Sums of squares for the gap of a 5-state chain with a matrix-product ground state

On an infinite chain with the states |0⟩, |1⟩, |2⟩, |3⟩, |4⟩, Ω has amplitudes ⋯A(s₁)A(s₂)⋯, where
A(0) = [[0,0,2], [2,0,0], [0,1,0]]
A(1) = [[0,2,0], [0,0,1], [−2,0,0]]
A(2) = [[2,0,0], [0,2,0], [0,0,1]]
A(3) = [[0,3,0], [0,0,2], [3,0,0]]
A(4) = [[1,0,0], [0,−1,0], [0,0,−2]]
In H = Σhᵢ, each h projects 2 adjacent sites on the kernel of their density matrix in Ω. Bound the bulk gap Δ.

All bounds are rounded outwards (lower ones down, upper ones up). The percentage width comes from the printed bounds, as does the factor after “at least”, which is rounded down.

The entries of A(s₁)A(s₂) give the 2-site states that occur in Ω:
(1,1): −4|01⟩ + 6|03⟩ + 4|10⟩ + 4|22⟩ + 2|24⟩ + 6|30⟩ + 2|42⟩ + |44⟩
(1,2): 2|00⟩ + 4|12⟩ − 2|14⟩ + 4|21⟩ + 6|23⟩ + 6|32⟩ − 3|34⟩ + 2|41⟩ + 3|43⟩
(1,3): 2|02⟩ − 4|04⟩ + 2|11⟩ + 4|13⟩ + 4|20⟩ + 3|31⟩ + 6|33⟩ + 2|40⟩
(2,1): 4|02⟩ + 2|04⟩ − 2|11⟩ + 3|13⟩ + 4|20⟩ − 4|31⟩ + 6|33⟩ − 2|40⟩
(2,2): 4|01⟩ + 6|03⟩ + |10⟩ + 4|22⟩ − 2|24⟩ + 2|30⟩ − 2|42⟩ + |44⟩
(2,3): 4|00⟩ + |12⟩ − 2|14⟩ + 2|21⟩ + 4|23⟩ + 2|32⟩ − 4|34⟩ − |41⟩ − 2|43⟩
(3,1): 2|00⟩ − 4|12⟩ − 2|14⟩ − 2|21⟩ + 3|23⟩ + 6|32⟩ + 3|34⟩ + 4|41⟩ − 6|43⟩
(3,2): 2|02⟩ − |04⟩ − 4|11⟩ − 6|13⟩ + |20⟩ + 6|31⟩ + 9|33⟩ − 2|40⟩
(3,3): |01⟩ + 2|03⟩ − 4|10⟩ + |22⟩ − 2|24⟩ + 6|30⟩ − 2|42⟩ + 4|44⟩
They span 9 of 25 dimensions. Products of length 2 span all 3×3 matrices and 3 sites have exactly 9 zero-energy states. So on any longer stretch those differ only by their end indices, and Ω is the infinite chain's only one. The range of h, split into the parts P that it does not mix, is the orthogonal complement, spanned by these vectors:
P₁: |00⟩ − |12⟩ + |14⟩ + |23⟩ + |34⟩ − |41⟩ + |43⟩; |00⟩ − |14⟩ − |21⟩ + |23⟩ − |32⟩ + |34⟩ + |43⟩; |00⟩ + |21⟩ − 2|23⟩ + |32⟩; |00⟩ − 2|21⟩ − |23⟩ + |32⟩ − |34⟩ + |43⟩; |00⟩ + 2|12⟩ + 2|14⟩ − |21⟩ − |23⟩ − |34⟩ + 2|41⟩ − |43⟩; |00⟩ − 2|12⟩ + |21⟩ + |23⟩ − 3|32⟩ − |34⟩ + 4|41⟩ + |43⟩
P₂: |24⟩ − |42⟩; |03⟩ − 2|22⟩ + |30⟩ − |42⟩ − 2|44⟩; 2|01⟩ − |03⟩ + |24⟩ + 2|30⟩ + |42⟩ − 2|44⟩; 3|03⟩ − 4|10⟩ + 2|24⟩ − 2|30⟩ + 3|42⟩; 3|01⟩ − |03⟩ + 4|10⟩ − 3|22⟩ + |24⟩ + |30⟩ + |42⟩ + 4|44⟩
P₃: |02⟩ + |04⟩ + 2|11⟩ − 2|20⟩ + |33⟩; 2|04⟩ − |20⟩ + |33⟩ + 3|40⟩; 2|02⟩ + |04⟩ + |11⟩ − 2|13⟩ + 2|20⟩ − |33⟩ + 2|40⟩; 3|02⟩ + |04⟩ − 2|11⟩ + 2|13⟩ − 2|20⟩ + 2|31⟩ − |33⟩ + |40⟩; |02⟩ − 4|04⟩ − 2|11⟩ − 2|20⟩ − 2|31⟩

The transfer map E(X) = ΣA(s)XA(s)ᵀ is [[5,13,4], [4,5,5], [13,1,5]] on X₁₁,X₂₂,X₃₃ and [[3,8,4], [2,4,4], [5,2,0]] on X₁₂,X₂₃,X₃₁ (likewise transposed). From (x³ − 7x² − 32x − 72)²(x³ − 15x² − 34x − 441) = 0 its top eigenvalue is λ = 18.20, with left eigenvector L = diag(1, 1.038, 0.6961) and right R = diag(1, 0.6961, 1.038). The next in modulus is 10.64, so the correlation length is 1.86.

One site has density matrix [[0.1975,0,0,0,0], [0,0.1494,0,0.0484,0], [0,0,0.1711,0,−0.0200], [0,0.0484,0,0.3784,0], [0,0,−0.0200,0,0.1036]]. A single mode Σₓe^(ikx)(Oₓ − ⟨O⟩)Ω is orthogonal to Ω, so Δ is at most its energy f/S, where f and S are the Fourier sums over all x of ⟨O₀†HOₓ⟩ and of the connected Cₓ = ⟨O₀†Oₓ⟩. Cₓ and S come from unrounded values. The 9 best distinct bounds from the |s⟩⟨t|, with k the best multiple of π/2 or π/3 for each O:
O | ⟨O⟩ | C₀, C₁, C₂ | f | k | S | Δ ≤
|0⟩⟨2| | 0 | 0.171, 0.0320, 0.0161 | 0.1947 + 0.02257 cos k | 0 | 0.3118 | 0.697
|0⟩⟨3| | 0 | 0.378, 0.0659, 0.0355 | 0.4484 + 0.006595 cos k | 0 | 0.6840 | 0.666
|1⟩⟨3| | 0.0484 | 0.376, −0.0239, −0.00658 | 0.4155 + 0.01073 cos k | 2π/3 | 0.4127 | 0.994
|2⟩⟨0| | 0 | 0.197, 0.0320, 0.0161 | 0.2774 + 0.006777 cos k | 0 | 0.3382 | 0.841
|2⟩⟨3| | 0 | 0.378, 0.0571, 0.0366 | 0.5276 − 0.01947 cos k | 0 | 0.6690 | 0.760
|3⟩⟨0| | 0 | 0.197, 0.0659, 0.0355 | 0.165 + 0.00266 cos k | 0 | 0.503 | 0.334
|3⟩⟨1| | 0.0484 | 0.147, −0.0239, −0.00658 | 0.1163 − 0.01383 cos k | 2π/3 | 0.1836 | 0.672
|3⟩⟨2| | 0 | 0.171, 0.0571, 0.0366 | 0.1313 + 0.008180 cos k | 0 | 0.4617 | 0.303
|3⟩⟨4| | 0 | 0.104, −0.0126, 0.000956 | 0.0896 − 0.0189 cos k | 0 | 0.0847 | 0.835
Optimizing a plane wave of one tensor B that replaces the A's on 1, 2, 3 sites (36, 180, 900 parameters, 6 s) gives Δ ≤ 0.0556, 0.0462, 0.0452 at k = 0.

Lower bounds. Let εₘ be the least nonzero level of m consecutive terms with open ends. Terms more than 1 apart commute, so their products are ≥ 0, and ‖h‖ ≤ 1. Squaring the block and adding its translates, as Knabe did, then gives Δ ≥ (mεₘ − 1)/(m − 1), which no length below makes positive. More flexibly, a semidefinite program makes Σᵢⱼhᵢhⱼ/(m − |i − j|) − γΣhᵢ/m + Y⊗1 − 1⊗Y ≥ 0 on the block, where Y acts on the excited states of m − 1 terms, within each class of strings that they connect. Over all translates Y cancels and only distant products are missing, so H² ≥ γH and Δ ≥ γ.
m | largest matrix | εₘ ≥ | unknowns in Y | γ | seconds
2 | 42 | 0.1218 | 51 | fails (≈ −0.42) | 0.04
3 | 209 | 0.0937 | 2301 | 0.00950 | 5

What mattered at m = 3. Each version of that inequality is limited by a worst block state (uncertified), whose products at distance 0, 1, … add up to about the best γ, in units of its energy. With Y = 0 it has 23, 51, 26% of its energy on successive terms, whereas Y forces equal shares.
version | % of its energy in the leading parts of h | products by distance | γ
Y = 0 | P₁: 45, P₂: 32, P₃: 23 | 1.000, −1.365, 0.034 | none
no products beyond distance 1 | P₁: 45, P₂: 31, P₃: 24 | 1.000, −1.187 | none
full | P₁: 47, P₂: 31, P₃: 22 | 1.0000, −1.0669, 0.0764 | 0.00950
The best trial state puts 49, 28, 23% of its energy in P₁, P₂, P₃.

So 0.00950 ≤ Δ ≤ 0.0452, a width of 79% of the upper bound. The level ε₃ exceeds Δ by a factor of at least 2.0. A ring of 6 sites has gap 0.0416 (uncertified).